Frustrating spins 1/2 on an 11-site fragment of the kagome lattice

All 11 sites have spin s = 1/2. H = Σ J Sᵢ·Sⱼ over 14 bonds:
J = 1 on 1–2, 2–4, 3–6, 4–5, 5–8, 6–7, 6–8, 8–9, 9–10, 9–11
J = x on 2–5, 3–7, 5–6, 10–11
As x rises from 0, bound the first point x* at which the ground state's total spin changes.

Bounds are rounded outwards (lower ones down, upper ones up), and the intercepts and slopes of the states' lines are rounded up. Percentages come from the printed bounds.

Write H = A + xB. For x ≤ 0, Lieb–Mattis applies to the sublattices {1,3,4,7,8,10,11} and {2,5,6,9}, of spins 7×1/2 = 7/2 and 4×1/2 = 2, so S = 3/2. Let E be the lowest energy with S = 3/2, and F that of the other 5 sectors. Certified diagonalization (<0.1 s) gives, at x = 0:
S | multiplets | energy ≥ | slope ⟨B⟩ ≤
1/2 | 132 | −4.121 | 0.752
3/2 | 165 | −4.258 | 0.786
5/2 | 110 | −3.316 | 0.748
7/2 | 44 | −1.674 | 0.934
9/2 | 10 | 0.062 | 0.954
The one sector left out has energy ≥ 2.499.

Split B into solvable pieces, with S(…) summing spins:
  S₅·S(2,6) ≥ −(1/2)×(1 + 1) = −1
  S₃·S₇ ≥ −(1/2)×(1/2 + 1) = −0.75
  S₁₀·S₁₁ ≥ −(1/2)×(1/2 + 1) = −0.75
So B ≥ −1 − 0.75 − 0.75 = −2.5. By Weyl, F ≥ −4.121 − 2.5x while E's state at x = 0 gives E ≤ −4.257 + 0.786x, so x* ≥ 0.136/3.286 ≥ 0.0413.

E and F are concave, so they lie above their chords and below their states' lines ⟨A⟩ + x⟨B⟩. The spin holds while one of E's lines is under F's chords, and has changed once one of F's lines is under E's chords. A coarse scan first finds the spin changed at x = 1, so start there.
x = 1: E ≥ −3.628 with line −2.644 − 0.983x, and F ≥ −4.174 (S = 1/2) with line −2.186 − 1.986x.
  −4.257 + 0.786x minus F's chord is −0.136 at 0 and 0.703 at 1, so x* ≥ 1×0.136/0.839 ≥ 0.16.
  −2.186 − 1.986x minus E's chord is 2.072 at 0 and −0.544 at 1, so x* ≤ 1×2.072/2.616 ≤ 0.80.
x = 0.5: E ≥ −3.892 with line −4.224 + 0.667x, and F ≥ −3.781 (S = 1/2) with line −4.077 + 0.593x.
  [0, 0.5] is safe: at worst, where two of E's lines meet at 0.033/0.119, −4.039 < −3.933.
  −4.224 + 0.667x minus F's chord is −0.1095 at 0.5 and 0.617 at 1, so x* ≥ 0.5 + 0.5×0.1095/0.7265 ≥ 0.57.
  −2.186 − 1.986x minus E's chord is 0.713 at 0.5 and −0.544 at 1, so x* ≤ 0.5 + 0.5×0.713/1.257 ≤ 0.79.
x = 0.7: E ≥ −3.766 with line −4.18 + 0.593x, and F ≥ −3.837 (S = 1/2) with line −3.501 − 0.477x.
  −4.18 + 0.593x minus F's chord is −0.1025 at 0.5 and 0.0721 at 0.7, so x* ≥ 0.5 + 0.2×0.1025/0.1746 ≥ 0.617.
  −3.501 − 0.477x minus E's chord is 0.1525 at 0.5 and −0.0689 at 0.7, so x* ≤ 0.5 + 0.2×0.1525/0.2214 ≤ 0.638.
x = 0.63: E ≥ −3.8076 with line −4.1986 + 0.6207x, and F ≥ −3.8038 (S = 1/2) with line −3.5234 − 0.4449x.
  [0.5, 0.63] is safe: at worst, at 0.63, −3.807 < −3.804.
  −4.1986 + 0.6207x minus F's chord is −0.003759 at 0.63 and 0.07289 at 0.7, so x* ≥ 0.63 + 0.07×0.003759/0.076649 ≥ 0.6334.
  −3.5234 − 0.4449x minus E's chord is 0.003913 at 0.63 and −0.06883 at 0.7, so x* ≤ 0.63 + 0.07×0.003913/0.072743 ≤ 0.6338.

So 0.6334 ≤ x* ≤ 0.6338. The width is 0.063% of the lower end, and Weyl's bound reached 6.5% of that end. Classical spins start to cant near 0.500. Further diagonalization finds a ground state with S = 1/2 at x = 0.636, 1, 1.5, 2, 3, 5 and 10.